How much charge puts ArH¹⁸⁺'s 3dδ level at −200/9?

An electron in ℝ³ has H = −½Δ − λ(18/r_A + 1/r_B) in atomic units, with A and B fixed 0.15 apart. 3dδ is the lowest level with axial angular momentum 2. We enclose the coupling λ at which its energy is −200/9.

Bounds are rounded outwards (lower ones down, upper ones up), and the denominator ⟨P·WP⟩ is rounded down. Gaps come from the printed bounds.

Put ξ = (r_A+r_B)/0.15, η = (r_B−r_A)/0.15 and ψ = (x+iy)²e^(−0.5ξ)P(ξ,η), with AB along z. Times 2r_Ar_B, the equation becomes LP = λWP, with W = 2.85ξ + 2.55η ≥ 0.3 and
LP = −(ξ²−1)(P_ξξ − P_ξ) − 6ξ(P_ξ − 0.5P) − (1−η²)(P_ηη − 0.25P) + 6ηP_η.
L is symmetric for the weight [(ξ²−1)(1−η²)]²e^(−ξ), under which ξ and η are independent, with ⟨ξ⟩ = 37/7, ⟨ξ²⟩ = 229/7, ⟨η²⟩ = 1/7, ⟨η⁴⟩ = 1/21, ⟨η⁶⟩ = 5/231 and ⟨η⁸⟩ = 5/429.

λ is the lowest eigenvalue of this problem, and Temple's bound needs a floor ρ under the second. The values of 1/λ are the eigenvalues of the attraction relative to −½Δ + 200/9. For one charge Z they are (3/20)Z times 1/3 (once), 1/4, 1/5, …, from hydrogen's levels at m = 2. By Weyl's inequality, the sum's second is at most A's second plus B's first. So 1/λ₂ ≤ (27/10)(1/4) + (3/20)(1/3), and ρ = 40/29 will do. Adding the two top ones already gives λ ≥ 20/19.

L acts as
L(1) = 0.25 + 3ξ − 0.25η²,
L(η) = 6.25η + 3ξη − 0.25η³,
L(η²) = −2 + 14.25η² + 3ξη² − 0.25η⁴,
so P = 11 + 5η + η² has LP = 0.75 + 33ξ + 31.25η + 15ξη + 11.5η² + 3ξη² − 1.25η³ − 0.25η⁴ and WP = 31.35ξ + 28.05η + 14.25ξη + 12.75η² + 2.85ξη² + 2.55η³.
Then ⟨P·LP⟩/⟨P·WP⟩ ≈ 2074.802/1965.927, the mean, is between 1.05538 and 1.05539, so λ ≤ 1.05539. The residual f = LP − 1.06WP is
0.75 − 0.231ξ + 1.517η − 0.105ξη − 2.015η² − 0.021ξη² − 3.953η³ − 0.25η⁴.
Averaged over η, f² is about 0.4246 − 0.2142ξ + 0.05634ξ², and its exact coefficients give ⟨f²⟩ ≤ 1.14. The variance is at most ⟨f²/W⟩/⟨P·WP⟩, and W ≥ 0.3 puts that under 1.14/(0.3×1965.927) ≤ 0.00194. Temple's bound, mean − variance/(ρ − mean), is λ ≥ 1.05538 − 0.00194/(40/29 − 1.05539) ≥ 1.0493, still short of 20/19.

Goerisch's device recovers what W ≥ 0.3 wastes: for any polynomial w, ⟨f²/W⟩ ≤ 2⟨fw⟩ − ⟨Ww²⟩ + ⟨(f−Ww)²⟩/0.3. From 3.80 at w = 0, the best w of degrees (0,1) in ξ and η gives 0.897 (λ ≥ 1.05397), (1,2) gives 0.337 (λ ≥ 1.05485), (1,4) gives 0.106 (λ ≥ 1.05521), (2,6) gives 0.0741 (λ ≥ 1.05526) and (4,8) gives 0.0623 (λ ≥ 1.05528).

At w = 0, dropping any term but the 11 from 11 + 5η + η² leaves [0.25, 1.07] without 5η and [1.011, 1.056] without η².

Lehmann's method maximizes Temple's bound over all P of given degrees in ξ and η, still with ρ = 40/29. The small w has the same degrees as P, and the large w, which the gap refers to, one more in ξ and two more in η. Each row raises whichever degree turns out to help more.
degrees | λ ≥ (small w) | λ ≥ (large w) | λ ≤ | gap/λ | time
(0,0) | 0.317 | 1.018 | 1.067 | 4.6% | 2 ms
(0,1) | 1.0288 | 1.0536 | 1.0557 | 0.20% | 3 ms
(0,2) | 1.054717 | 1.055301 | 1.055377 | 0.0072% | 4 ms
(1,2) | 1.055196 | 1.055343 | 1.055374 | 0.0029% | 10 ms
(1,3) | 1.055332 | 1.055359 | 1.055372 | 0.0012% | 20 ms
(2,3) | 1.0553581 | 1.0553667 | 1.0553710 | 0.00041% | 40 ms
(3,3) | 1.0553652 | 1.0553692 | 1.0553709 | 0.00016% | 70 ms
(4,3) | 1.05536761 | 1.05537012 | 1.05537087 | 7.1×10⁻⁵% | 0.1 s
(5,3) | 1.05536846 | 1.05537048 | 1.05537087 | 3.7×10⁻⁵% | 0.2 s

By scaling, charges 18 and 1 at the distance 0.15λ have the energy (−200/9)/λ². By the virial theorem, distance times energy falls as they part, so ArH¹⁸⁺ at 0.15 has 3dδ above (−200/9)/1.05537 ≥ −21.06.